Bounding an observable with 2-RDM conditions: 4 electrons in 5 orbitals of the cation [CH2+]CCl

The cation C₂H₄Cl⁺ (SMILES [CH2+]CCl, with its heavy atoms numbered from the left). Bond lengths in Å: C2–Cl 1.77; C2–H7 1.12. We keep 4 electrons in 5 localized RHF/def2-SVP orbitals, and freeze the other 28. Filled in the mean field: 1 = σ(C2–Cl), 2 = σ(C2–H7). Empty: 3 = p(C1), 4 = σ*(C2–Cl), 5 = σ*(C2–H7).

H = Σ h_pq E_pq + ½ Σ (pq|rs)(E_pq E_rs − δ_qr E_ps), where E_pq = a_p†a_q + b_p†b_q, and a and b annihilate up and down electrons. Our bounds are for this finite model, defined by these rounded integrals, with h_pq = h_qp, (pq|rs) = (qp|rs) = (rs|pq) and all others zero. Repulsion integrals under 8 were replaced by their mean field. All energies are in millihartree.
h11 = −2371, h22 = −2343, h33 = −1334, h44 = −1620, h55 = −1503, h12 = −121, h14 = −219, h15 = −35, h23 = 151, h24 = −48, h25 = −152, h34 = 16, h35 = −38, h45 = −30
(11|11) = 632, (11|22) = 381, (11|33) = 272, (11|44) = 550, (11|55) = 378, (22|22) = 657, (22|33) = 322, (22|44) = 393, (22|55) = 612, (33|33) = 575, (33|44) = 277, (33|55) = 297, (44|44) = 534, (44|55) = 391, (55|55) = 627
(12|12) = 14, (14|14) = 138, (15|15) = 14, (23|23) = 34, (24|24) = 19, (25|25) = 146, (35|35) = 10, (45|45) = 20
(11|12) = 20, (11|14) = 24, (11|23) = −35, (11|24) = 24, (11|25) = 82, (11|35) = −26, (22|12) = 14, (22|14) = 105, (22|15) = 21, (22|23) = −80, (22|34) = −8, (22|45) = 10, (33|14) = 57, (33|23) = 54, (33|25) = 44, (33|45) = −12, (44|12) = 14, (44|14) = 41, (44|23) = −36, (44|24) = 17, (44|25) = 91, (44|35) = −28, (55|12) = 8, (55|14) = 106, (55|15) = 18, (55|23) = −77, (55|25) = −21
(12|15) = 11, (12|24) = 15, (12|25) = 8, (12|45) = 13, (14|23) = −15, (14|25) = 43, (14|35) = −13, (15|24) = 12, (15|45) = 15, (24|45) = 16, (25|35) = −34, (25|45) = −8

We want two-sided bounds on A = n3 + n4 + n5, the number of electrons excited into p(C1), σ*(C2–Cl) and σ*(C2–H7), in the lowest singlet. Which conditions matter for it? The variational 2-RDM (two-electron reduced density matrix) lower bound, or bootstrap, is a semidefinite program. Its unknowns are the one- and two-body moments (expectation values), and it minimizes ⟨H⟩ under conditions that the true state meets. The moments that it finds, the minimizer, need not be those of any state. They can be taken real, and averaged over spin rotations. We start with the sum rules ⟨N⟩ = 4, ⟨E_pq N⟩ = 4⟨E_pq⟩ and ⟨S²⟩ = 0, and with ⟨O†O⟩ ≥ 0 for every O that removes two electrons (the P condition), adds two (Q) or moves one (G). To bound A, we minimize ⟨A⟩ or ⟨−A⟩ instead, with the ceiling ⟨H⟩ ≤ −6673.26, which is just above the energy of the trial state. At each step we try further conditions, going on to larger ones, up to a limit, if none gains much. We shortlist them by their results, and from that list keep the cheapest that narrows the range at least half as much as the best. Tables also give the gain in the energy bound.

For orbital 1, say, α1 = a1†a1, β1 = b1†b1, α1′ = 1 − α1, n1 = E11, m1 = 2 − n1, S1 is its spin, and z1, s1 and d1 project on zero, single and double occupation. A configuration lists the number of electrons in each orbital. We compare with a trial state, here the lowest singlet eigenvector, at −6673.270. Its main configurations, with their weights rounded down, are 22000 98.0%, 02020 0.85%, 20002 0.76%, 11011 0.14%, 20200 0.04%, 11110 0.03%. Numbers are computed in floating point unless they are called proved. Proved bounds are rounded outwards. Unproved energies and gains can be off by 1 in their last digit, as we round them so that they add up. Working uses the printed numbers, an expectation value given without working uses the unrounded moments, and a 0 may be a small number rounded.

The trial state has ⟨A⟩ = 0.03827. Adding λA to H, made Hermitian, would change its energy by λ⟨A⟩ − ½χλ² to second order, with χ = 0.099 per hartree. So actual states with a small extra energy g can shift ⟨A⟩ by about √(2χg). P, Q and G bound the energy by −6674.272, which is g = 1.012 below the ceiling, and that suggests a range of ±0.01416. Diagonalizing H + λA for all λ shows that actual singlet states within that g shift it by −0.01282 and +0.01550 at most.

Step 1. The range is 0.02671 to 0.05587, a width of 0.02916. We always look at the end that is further from the trial state's value. Here that is the upper end, the minimizer of ⟨−A⟩. We show a few of the moments, rounded, in units of 10⁻⁵. We mostly pick ones that differ a lot from the trial state's, or that A or a test below depends on.
moment | meaning | trial state | minimizer
d4 | σ*(C2–Cl) doubly occupied | 881 | 1350
m1 | holes in σ(C2–Cl) | 1932 | 2863
n3 | electrons in p(C1) | 153 | 308
n4 | electrons in σ*(C2–Cl) | 1946 | 2830
n5 | electrons in σ*(C2–H7) | 1728 | 2449
S1·S4 | spin correlation of σ(C2–Cl) and σ*(C2–Cl) | −101 | −116
E41² | a pair from σ(C2–Cl) to σ*(C2–Cl) | −18506 | −22575
Against the trial state, the minimizer changes the terms of H that move no electrons by +13.26. Among the others, it saves most on moving a pair from σ(C2–Cl) to σ*(C2–Cl) (−5.62), then a pair from σ(C2–H7) to σ*(C2–H7) (−5.03).
With K = n3 + n4 + n5 electrons excited, ⟨K(K − 1)⟩/⟨K⟩ would be 1 for double excitations alone. It is 1.02 in the trial state and 1.26 in the minimizer, whose excitations come in larger bunches.

To find the numbered tests, we scan thousands of simple inequalities at the minimizer, and pick a few that it breaks, favouring short ones with a large estimated gain.

(1) W = 2 S1·S4 + S4·S5 vanishes unless σ*(C2–Cl) has an unpaired electron. If only orbital 1 has one too, W ≥ −3/2, and if only 5 has, W ≥ −¾. If both have, W is ¾ in the quartet and −¾ ± ½√3 in the doublets. So, rounding down, W ≥ −(13/8) s4.
⟨(13/8) s4 + 2 S1·S4 + S4·S5⟩ = (13/8)(131) + 2(−116) + (−76) ≈ −95, which is impossible. The trial state gives 24.3.

(2) An odd number of electrons in σ(C2–Cl) leaves a net spin. With Y = m1 − 1 and T = S1 + 2 S4, Y + 2Tz is odd, so its square is at least 1, and averaging over rotations gives 3Y² + 4T² ≥ 3.
⟨Y²⟩ = ⟨1 − m1 + 2 z1⟩ = 100000 − 2863 + 2(1313) = 99763
⟨T²⟩ = ⟨¾ s1 + 3 s4 + 4 S1·S4⟩ = ¾(238) + 3(131) + 4(−116) = 107.5
⟨3Y² + 4T² − 3⟩ = 3(99763) + 4(107.5) − 300000 = −281, which is impossible. The trial state gives 604.

(3) The spin of σ(C2–H7) can couple to σ*(C2–Cl) only while that holds one electron, and S2·S4 is −¾ in a singlet and ¼ in a triplet. So S2·S4 ≤ ¼ s4.
⟨¼ s4 − S2·S4⟩ = ¼(131) − 76 ≈ −43, which is impossible. The trial state gives 12.1.

Erdahl's T1 condition is ⟨O†O + OO†⟩ ≥ 0 for any sum O of products of three annihilators. The three-body terms cancel. T2 is like T1, but for products of a creator followed by two annihilators. Braces limit O to some orbitals. Three sets in braces give the orbitals for each of O's three factors. We can ask that a few orbitals have a positive reduced density matrix, with only the electron numbers and spins that the other orbitals can complete. Its higher moments are new unknowns, shared with any other condition on those orbitals. A triangle inequality says that the probabilities of an occupation pattern on three spin orbitals and of its opposite have a nonnegative sum. The Brillouin conditions are ⟨[H, E_pq]⟩ = 0, which holds in any eigenstate.
A condition's cost is its number of Lagrange multipliers: one for an equation or inequality, and r(r + 1)/2 for each spin block with r rows, which makes 1000 for P, Q and G.
To search for good orbitals for a type of condition, we estimate the gains of many choices for the end that we look at, solve with up to three of the most promising, and list the best for that end. Other candidates may just take the orbitals of a numbered test. In all we solve with 15 conditions, and list 10.
condition | cost | energy gain | least ⟨A⟩ | greatest ⟨A⟩ | width
(2) alone | 1 | 0.006 | 0.02674 | 0.05581 | 0.02907
Brillouin conditions | 10 | 0.000 | 0.02672 | 0.05586 | 0.02914
density matrix of {2,4} | 15 | 0.006 | 0.02672 | 0.05573 | 0.02901
(2) for every choice of orbitals | 20 | 0.006 | 0.02674 | 0.05581 | 0.02907
T1 on {1,2,4} | 37 | 0.085 | 0.02724 | 0.05527 | 0.02803
T2 on {2,5}†{1,4}{1,4} | 39 | 0.255 | 0.02814 | 0.05337 | 0.02523
density matrix of {1,4,5} | 91 | 0.281 | 0.02854 | 0.05342 | 0.02488
density matrix of {1,2,4} | 91 | 0.359 | 0.02904 | 0.05255 | 0.02351
T1 on {1,2}{4,5}{1,2,4,5} | 146 | 0.558 | 0.03038 | 0.04988 | 0.01950
all triangle inequalities | 240 | 0.007 | 0.02674 | 0.05580 | 0.02906
The Brillouin conditions close 0% of the energy gap, and under 1% of the range. We keep the density matrix of {1,2,4}.

Step 2. We look at the upper end, the minimizer of ⟨−A⟩.
moment | meaning | trial state | minimizer
m1 | holes in σ(C2–Cl) | 1932 | 2728
n3 | electrons in p(C1) | 153 | 311
n4 | electrons in σ*(C2–Cl) | 1946 | 2661
n5 | electrons in σ*(C2–H7) | 1728 | 2283
m1n4 | holes in σ(C2–Cl) times electrons in σ*(C2–Cl) | 3659 | 5080
⟨K(K − 1)⟩/⟨K⟩ is 1.20, against 1.02 in the trial state.

(4) This tests the amplitude for moving two electrons from σ(C2–H7) and σ*(C2–Cl) to σ(C2–Cl) and σ*(C2–H7) with the T2 operators u = E21a4, v = E54a4 and w = E12a4, writing (u,v) for ⟨u†v + vu†⟩.
(u,u) = ⟨m1 − ½ m1m2 − ½ m1n4 + ½ m2n4 − 2 S1·S2⟩ = 2728 − ½(756) − ½(5080) + ½(659) − 2(−59) = 257.5
(v,v) = ⟨½ n5 + d4 − ½ n4n5⟩ = ½(2283) + 1218 − ½(527) = 2096
(w,w) = ⟨m2 − ½ m1m2 + ½ m1n4 − ½ m2n4 − 2 S1·S2⟩ = 2527 − ½(756) + ½(5080) − ½(659) − 2(−59) = 4477.5
(u,v) = ⟨½ E12E54⟩ = ½(−1967) = −983.5
(u,w) = ⟨E21²⟩ = 355
(v,w) = ⟨½ E21E54⟩ = ½(−124) = −62
For O = 9u + 4v − w, (O,O) = 81(257.5) + 16(2096) + 4477.5 + 72(−983.5) − 18(355) − 8(−62) = −17835, which is impossible. The trial state gives 5531.

(5) The spin of σ(C2–Cl) can couple to σ*(C2–H7) only while that holds one electron. So S1·S5 ≤ ¼ s5.
⟨¼ s5 − S1·S5⟩ = ¼(181) − 59 = −13.75, which is impossible. The trial state gives 5.2.

Doublet or quartet limits O to that spin.
We solve with 13 conditions, and list 9.
condition | cost | energy gain | least ⟨A⟩ | greatest ⟨A⟩ | width
(5) alone | 1 | 0.004 | 0.02905 | 0.05249 | 0.02344
Brillouin conditions | 10 | 0.004 | 0.02906 | 0.05248 | 0.02342
(5) for every choice of orbitals | 20 | 0.004 | 0.02905 | 0.05249 | 0.02344
quartet T2 on {2,3,5} | 45 | 0.050 | 0.02936 | 0.05193 | 0.02257
density matrix of {2,3,5} | 91 | 0.097 | 0.02970 | 0.05137 | 0.02167
(4) for every choice of orbitals | 120 | 0.157 | 0.03018 | 0.05071 | 0.02053
T2 on {1,2,5}†{4}{1,2,4} | 141 | 0.210 | 0.03064 | 0.05005 | 0.01941
quartet T2 on {1,4,5}†{1,2,4}{2,4,5} | 171 | 0.371 | 0.03202 | 0.04737 | 0.01535
all triangle inequalities | 240 | 0.000 | 0.02904 | 0.05255 | 0.02351
We keep T2 on {1,2,5}†{4}{1,2,4}.

Step 3. We look at the upper end, the minimizer of ⟨−A⟩. The unit is now 10⁻⁴.
moment | meaning | trial state | minimizer
d4 | σ*(C2–Cl) doubly occupied | 88 | 116
m1 | holes in σ(C2–Cl) | 193 | 256
n3 | electrons in p(C1) | 15 | 30
n4 | electrons in σ*(C2–Cl) | 195 | 254
n5 | electrons in σ*(C2–H7) | 173 | 217

(6) This tests the amplitude for moving two electrons from σ(C2–H7) and σ*(C2–Cl) to σ(C2–Cl) and σ*(C2–H7) with the T2 operators u = b4†a1a4, v = b4†a2a5 and w = b5†a2a4.
(u,u) = ⟨α1α4β4′ + α1′α4′β4⟩ = ⟨½ n4 − d4 + ⅔ S1·S4⟩ = ½(254) − 116 + ⅔(−12) = 3
(v,v) = ⟨α2β4′α5 + α2′β4α5′⟩ = ⟨½ n5 + ¼ m2n4 − ¼ m2n5 − ¼ n4n5 + ⅓ S2·S4 + ⅓ S2·S5 + ⅓ S4·S5⟩ = ½(217) + ¼(56) − ¼(420) − ¼(40) + ⅓(4) + ⅓(−8) + ⅓(−9) ≈ 3.2
(w,w) = ⟨α2α4β5′ + α2′α4′β5⟩ = ⟨½ n4 − ¼ m2n4 + ¼ m2n5 − ¼ n4n5 + ⅓ S2·S4 + ⅓ S2·S5 + ⅓ S4·S5⟩ = ½(254) − ¼(56) + ¼(420) − ¼(40) + ⅓(4) + ⅓(−8) + ⅓(−9) ≈ 204
(u,v) = ⟨a2†a5†a4a1⟩ = ⟨⅙ E21E54 − ⅙ E51E24⟩ = ⅙(−10) − ⅙(−5) ≈ −0.8
(u,w) = ⟨−a1†b5†b4a2⟩ = ⟨−⅓ E12E54 − ⅙ E52E14⟩ = −⅓(−171) − ⅙(144) = 33
(v,w) = ⟨−a5†b5†b4a4⟩ = ⟨−½ E54²⟩ = −½(44) = −22
For O = 5u − 2v − w, (O,O) = 25(3) + 4(3.2) + 204 − 20(−0.8) − 10(33) + 4(−22) ≈ −110, which is impossible. The trial state gives 14.8.

(7) This tests the amplitude for moving two electrons from σ(C2–H7) and σ*(C2–Cl) to σ(C2–Cl) and σ*(C2–H7) with the T1 operators u = a1b1a4, v = b1a2a5 and w = a2b2a4.
(u,u) = ⟨α1β1α4 + α1′β1′α4′⟩ = ⟨½ n4 + z1 − ½ m1n4⟩ = 2.1
(v,v) = ⟨β1α2α5 + β1′α2′α5′⟩ = ⟨½ n5 + ¼ m1m2 − ¼ m1n5 − ¼ m2n5 − ⅓ S1·S2 − ⅓ S1·S5 + ⅓ S2·S5⟩ = 5.7
(w,w) = ⟨α2β2α4 + α2′β2′α4′⟩ = ⟨½ n4 + z2 − ½ m2n4⟩ = 207.8
(u,v) = ⟨−a2†a5†a4a1⟩ = ⟨−⅙ E21E54 + ⅙ E51E24⟩ = 0.7
(u,w) = ⟨a2†b2†b1a1⟩ = ⟨½ E21²⟩ = 18.7
(v,w) = ⟨−a5†b1†b2a4⟩ = ⟨−⅓ E12E54 − ⅙ E52E14⟩ = 33.1
For O = 4u + 4v − w, (O,O) = 16(2.1) + 16(5.7) + 207.8 + 32(0.7) − 8(18.7) − 8(33.1) ≈ −59, which is impossible. The trial state gives 35.

The stability condition is ⟨[O†, [H, O]]⟩ ≥ 0 for every combination O of the E_pq, which keeps N and S and so can't lower the energy.
We solve with 15 conditions, and list 9.
condition | cost | energy gain | least ⟨A⟩ | greatest ⟨A⟩ | width
(7) alone | 1 | 0.014 | 0.03073 | 0.04983 | 0.01910
Brillouin conditions | 10 | 0.001 | 0.03065 | 0.05001 | 0.01936
quartet T2 on {2,3,5} | 45 | 0.003 | 0.03065 | 0.04996 | 0.01931
density matrix of {1,2,5} | 91 | 0.088 | 0.03135 | 0.04869 | 0.01734
(7) for every choice of orbitals | 120 | 0.014 | 0.03073 | 0.04983 | 0.01910
T2 on {4,5}†{1,2}{4,5} | 172 | 0.114 | 0.03159 | 0.04820 | 0.01661
T1 on {1,2,4,5} | 220 | 0.115 | 0.03153 | 0.04807 | 0.01654
density matrices of {1,2,5}, {1,3,5} and {1,4,5} | 273 | 0.162 | 0.03205 | 0.04743 | 0.01538
stability condition | 325 | 0.000 | 0.03064 | 0.05005 | 0.01941
We keep the density matrix of {1,2,5}.

Step 4. We look at the upper end, the minimizer of ⟨−A⟩.
moment | meaning | trial state | minimizer
d5 | σ*(C2–H7) doubly occupied | 78 | 97
m1 | holes in σ(C2–Cl) | 193 | 249
n3 | electrons in p(C1) | 15 | 26
n4 | electrons in σ*(C2–Cl) | 195 | 247
n5 | electrons in σ*(C2–H7) | 173 | 214

(8) This tests the amplitude for moving two electrons from σ(C2–H7) and σ*(C2–Cl) to σ(C2–Cl) and σ*(C2–H7) with the T2 operators u = b5†a1a5, v = b5†a2a4 and w = b3†a1a5.
(u,u) = ⟨α1α5β5′ + α1′α5′β5⟩ = ⟨½ n5 − d5 + ⅔ S1·S5⟩ = ½(214) − 97 + ⅔(4) ≈ 12.7
(v,v) = ⟨α2α4β5′ + α2′α4′β5⟩ = ⟨½ n4 − ¼ m2n4 + ¼ m2n5 − ¼ n4n5 + ⅓ S2·S4 + ⅓ S2·S5 + ⅓ S4·S5⟩ = ½(247) − ¼(48) + ¼(413) − ¼(29) + ⅓(4) + ⅓(−7) + ⅓(−10) ≈ 203
(w,w) = ⟨α1β3′α5 + α1′β3α5′⟩ = ⟨½ n5 + ¼ m1n3 − ¼ m1n5 − ¼ n3n5 + ⅓ S1·S3 + ⅓ S1·S5 + ⅓ S3·S5⟩ = ½(214) + ¼(21) − ¼(36) − ¼(11) + ⅓(−4) + ⅓(4) + ⅓(−2) ≈ 100
(u,v) = ⟨a1†a5†a4a2⟩ = ⟨⅙ E12E54 − ⅙ E52E14⟩ = ⅙(−163) − ⅙(139) ≈ −50
(u,w) = ⟨b5†b3α1′ − b5†b3α5⟩ = ⟨−½ E53n5 + ⅓ E53m1 − ⅙ E51E13⟩ = −½(25) + ⅓(−5) − ⅙(4) ≈ −14.8
(v,w) = 0
For O = 8u + 2v + w, (O,O) = 64(12.7) + 4(203) + 100 + 32(−50) + 16(−14.8) + 4(0) = −112, which is impossible. The trial state gives 24.6.

We solve with 11 conditions, and list 7.
condition | cost | energy gain | least ⟨A⟩ | greatest ⟨A⟩ | width
(8) alone | 1 | 0.032 | 0.03163 | 0.04818 | 0.01655
Brillouin conditions | 10 | 0.001 | 0.03136 | 0.04867 | 0.01731
density matrix of {1,3,5} | 91 | 0.039 | 0.03169 | 0.04799 | 0.01630
T2 on {3,5}†{1,2}{4,5} | 172 | 0.040 | 0.03170 | 0.04799 | 0.01629
T1 on {2,3,4,5} | 220 | 0.043 | 0.03168 | 0.04782 | 0.01614
T1 on {1,4}{1,4,5}{2,3,4,5} | 328 | 0.088 | 0.03209 | 0.04694 | 0.01485
doublet T1 on {1,4}{1,2,3,4}{2,3,4,5} | 465 | 0.158 | 0.03287 | 0.04561 | 0.01274
We keep T1 on {1,4}{1,4,5}{2,3,4,5}.

Step 5. We look at the upper end, the minimizer of ⟨−A⟩.
moment | meaning | trial state | minimizer
m1 | holes in σ(C2–Cl) | 193 | 240
n3 | electrons in p(C1) | 15 | 25
n4 | electrons in σ*(C2–Cl) | 195 | 237
n5 | electrons in σ*(C2–H7) | 173 | 207
E41² | a pair from σ(C2–Cl) to σ*(C2–Cl) | −1851 | −2039

We solve with 9 conditions, and list 6.
condition | cost | energy gain | least ⟨A⟩ | greatest ⟨A⟩ | width
Brillouin conditions | 10 | 0.002 | 0.03210 | 0.04692 | 0.01482
density matrices of {1,3,5}, {1,4,5} and {2,3,5} | 273 | 0.105 | 0.03328 | 0.04472 | 0.01144
quartet T2 on {1,2,3,5} | 300 | 0.059 | 0.03267 | 0.04570 | 0.01303
stability condition | 325 | 0.000 | 0.03209 | 0.04694 | 0.01485
T2 on {2,4,5}†{1,5}{2,3,5} | 681 | 0.064 | 0.03269 | 0.04557 | 0.01288
all of T1 | 875 | 0.174 | 0.03440 | 0.04306 | 0.00866
We keep the density matrices of {1,3,5}, {1,4,5} and {2,3,5}.

Step 6. We look at the upper end, the minimizer of ⟨−A⟩. The unit is now 10⁻⁶.
moment | meaning | trial state | minimizer
d4 | σ*(C2–Cl) doubly occupied | 8807 | 10316
m1 | holes in σ(C2–Cl) | 19323 | 22630
n3 | electrons in p(C1) | 1526 | 2068
n4 | electrons in σ*(C2–Cl) | 19465 | 22747
n5 | electrons in σ*(C2–H7) | 17276 | 19902

(9) This tests the amplitude for moving two electrons from σ(C2–H7) and σ*(C2–Cl) to σ(C2–Cl) and σ*(C2–H7) with the T2 operators u = b4†a1a4, v = b2†a1a4 and w = b5†a2a4.
(u,u) = ⟨α1α4β4′ + α1′α4′β4⟩ = ⟨½ n4 − d4 + ⅔ S1·S4⟩ = 274
(v,v) = ⟨α1β2′α4 + α1′β2α4′⟩ = ⟨½ m1 − ¼ m1m2 − ¼ m1n4 + ¼ m2n4 + ⅓ S1·S2 + ⅓ S1·S4 + ⅓ S2·S4⟩ = 165
(w,w) = ⟨α2α4β5′ + α2′α4′β5⟩ = ⟨½ n4 − ¼ m2n4 + ¼ m2n5 − ¼ n4n5 + ⅓ S2·S4 + ⅓ S2·S5 + ⅓ S4·S5⟩ = 19033
(u,v) = ⟨b4†b2α1′ − b4†b2α4⟩ = ⟨−½ E42n4 + ⅓ E42m1 − ⅙ E41E12⟩ = −29
(u,w) = ⟨−a1†b5†b4a2⟩ = ⟨−⅓ E12E54 − ⅙ E52E14⟩ = 2357
(v,w) = ⟨−a1†b5†b2a2⟩ = ⟨−½ E12E52⟩ = 45
For O = 8u + v − w, (O,O) = 64(274) + 165 + 19033 + 16(−29) − 16(2357) − 2(45) = −1532, which is impossible. The trial state gives 258.

T2′ extends T2 by letting each of its two squares add its own single annihilators, on any of the same orbitals, to O.
We solve with 17 conditions, and list 9.
condition | cost | energy gain | least ⟨A⟩ | greatest ⟨A⟩ | width
Brillouin conditions | 10 | 0.002 | 0.03330 | 0.04467 | 0.01137
quartet T1 | 55 | 0.000 | 0.03328 | 0.04472 | 0.01144
density matrix of {1,3,4} | 91 | 0.004 | 0.03333 | 0.04465 | 0.01132
T2 on {2,4,5}†{4}{1,2} | 99 | 0.008 | 0.03339 | 0.04456 | 0.01117
T1 on {2,3}{4,5}{1,2,3,4,5} | 336 | 0.008 | 0.03338 | 0.04453 | 0.01115
density matrix of {1,2,4,5} | 475 | 0.104 | 0.03511 | 0.04190 | 0.00679
all of T1 | 875 | 0.073 | 0.03446 | 0.04291 | 0.00845
T2′ on {2,3,5}†{2,5}{1,4,5} | 1066 | 0.030 | 0.03375 | 0.04411 | 0.01036
T2′ on {2,3,4,5}†{1,2,4}{1,2,4,5} | 2785 | 0.109 | 0.03528 | 0.04178 | 0.00650
We keep the density matrix of {1,2,4,5}.

For comparison, we add whole conditions to P, Q and G in place of ours.
condition | cost | energy gap | width | width with the Brillouin conditions too
all of T1 | 875 | 0.086 | 0.00878 | 0.00878
all of T2′ | 10455 | 0.003 | 0.00325 | 0.00325

For the conditions that we kept, the Lagrange multipliers write A and −A as constants plus terms with nonnegative expectation values (sum-of-squares certificates, too long to print). Rounding them and the trial state, checking in exact arithmetic and rounding the result outwards proves 0.03510 ≤ ⟨A⟩ ≤ 0.04191.